Closed-walk bounds for the Kitaev model on a bond-depleted kagome lattice, K = (2, 1)

Spins 1/2, with their three Pauli matrices Γ, sit on an infinite kagome lattice with 1/3 of its bonds removed. Its 2D cell has nine sites (A1 to A6, B1 to B3), and A5(−1,1) is A5 shifted by (−1,1) cells. Each cell's twelve bonds form two symmetry classes:
class 1, K₁ = 2: A1–B1, A2–B2, A3–B1, A4–B3, A5–B3, A6–B2 (making three-site paths)
class 2, K₂ = 1: A1–A2, A1–A5(−1,1), A2–A4(0,1), A3–A4, A3–A6(−1,0), A5–A6 (making hexagons)
A site uses a different Γ for each of its bonds in H = Σ K ΓᵢΓⱼ. Bound the ground-state energy per site, e, without assuming a flux sector.

Bounds are rounded outwards (lower ones down, upper ones up). Gaps come from the printed bounds.

Kitaev's mapping turns H into free Majorana fermions with conserved bond signs uᵢⱼ = −uⱼᵢ = ±1. For the best signs, e = −⟨|ε|⟩/2, averaged over the eigenvalues ε of Mᵢⱼ = iKuᵢⱼ. Row sums show |ε| ≤ 4. The moments μₙ = ⟨εⁿ⟩ count closed walks, and odd loops cancel against their reverses. Let w₁ be the mean product of iu around these loops, from −1 (π flux) to 1:
w₁: A1–A2–A4(0,1)–A3(0,1)–A6(−1,1)–A5(−1,1), one hexagon a cell
With ΣK² = 6 at A1 and 8 at B1,
  μ₂ = 20/3
  μ₄ = 68
  μ₆ = 2312/3 + (4/3)w₁
  μ₈ = 27788/3 + (160/3)w₁
  μ₁₀ = 347480/3 + (4340/3)w₁

Cauchy–Schwarz gives e ≥ −√μ₂/2 ≥ −1.2910. An even polynomial that touches t = |ε| from above at 3/2 and 7/2 uses more:
  53361 + 36892t² − 2192t⁴ + 64t⁶ − 84000t = (2t − 3)²(2t − 7)²(121 + 40t + 4t²) ≥ 0.
Averaging gives 84000⟨|ε|⟩ ≤ 598723/3 + (256/3)w₁, which is at most 598979/3, at w₁ = 1. So e ≥ −598979/504000 > −1.1885.

For a trial sector, take u = 1 along each bond as listed, but −1 on A3–A4 and A1(0,1)–A2(0,1), repeated by (1,0) and (1,−2). Then w₁ = 1, and this sector has μ₄ = 68 and μ₆ = 772. Hölder's inequality gives e ≤ −√(μ₂³/μ₄)/2 ≤ −1.0437, and polynomials under |ε| of degree 8, 12, 16, 20 and 60 give −1.1028, −1.1238, −1.1352, −1.1405 and −1.1524. An uncertified band sum is −1.1526.

Any even polynomial above |ε| on [0, 4] bounds e from below once every loop is given its worst flux. A linear program picks one of each degree, and Sturm's theorem checks it. The last two columns describe the uncertified optimum, and like the gap they use the loop relations.
degree | loop types | e ≥ | with loop relations | relative gap to −1.1524 | touches at t | w₁
2 | 0 | −1.2910 | −1.2910 | 12% | 2.6 | –
4 | 0 | −1.2268 | −1.2268 | 6.5% | 2.0, 4.0 | –
6 | 1 | −1.1875 | −1.1875 | 3.0% | 1.4, 3.4 | 1
8 | 1 | −1.1741 | −1.1741 | 1.9% | 1.1, 3.1, 4.0 | 1
10 | 1 | −1.1644 | −1.1644 | 1.0% | 0.9, 2.8, 3.7 | 1
12 | 1 | −1.1612 | −1.1612 | 0.76% | 0.8, 2.6, 3.5, 4.0 | 1
14 | 2 | −1.1590 | −1.1590 | 0.57% | 0.7, 2.3, 3.2, 3.8 | 1
16 | 4 | −1.1581 | −1.1578 | 0.47% | 0.7, 2.1, 3.0, 3.7, 4.0 | 1
18 | 6 | −1.1562 | −1.1561 | 0.32% | 0.6, 1.7, 2.7, 3.4, 3.8 | 1
20 | 10 | −1.1554 | −1.1547 | 0.20% | 0.5, 1.5, 2.6, 3.3, 3.8, 4.0 | 1
The 81 loop relations at degree 20 are the linear inequalities that follow when two loops' signs fix that of a third.

The best lower bound is the table's entry for degree 20 with loop relations, from a separate polynomial that isn't printed. So −1.1547 ≤ e ≤ −1.1524. The 0.0023 between the bounds is too wide for this energy argument to fix the sign of w₁.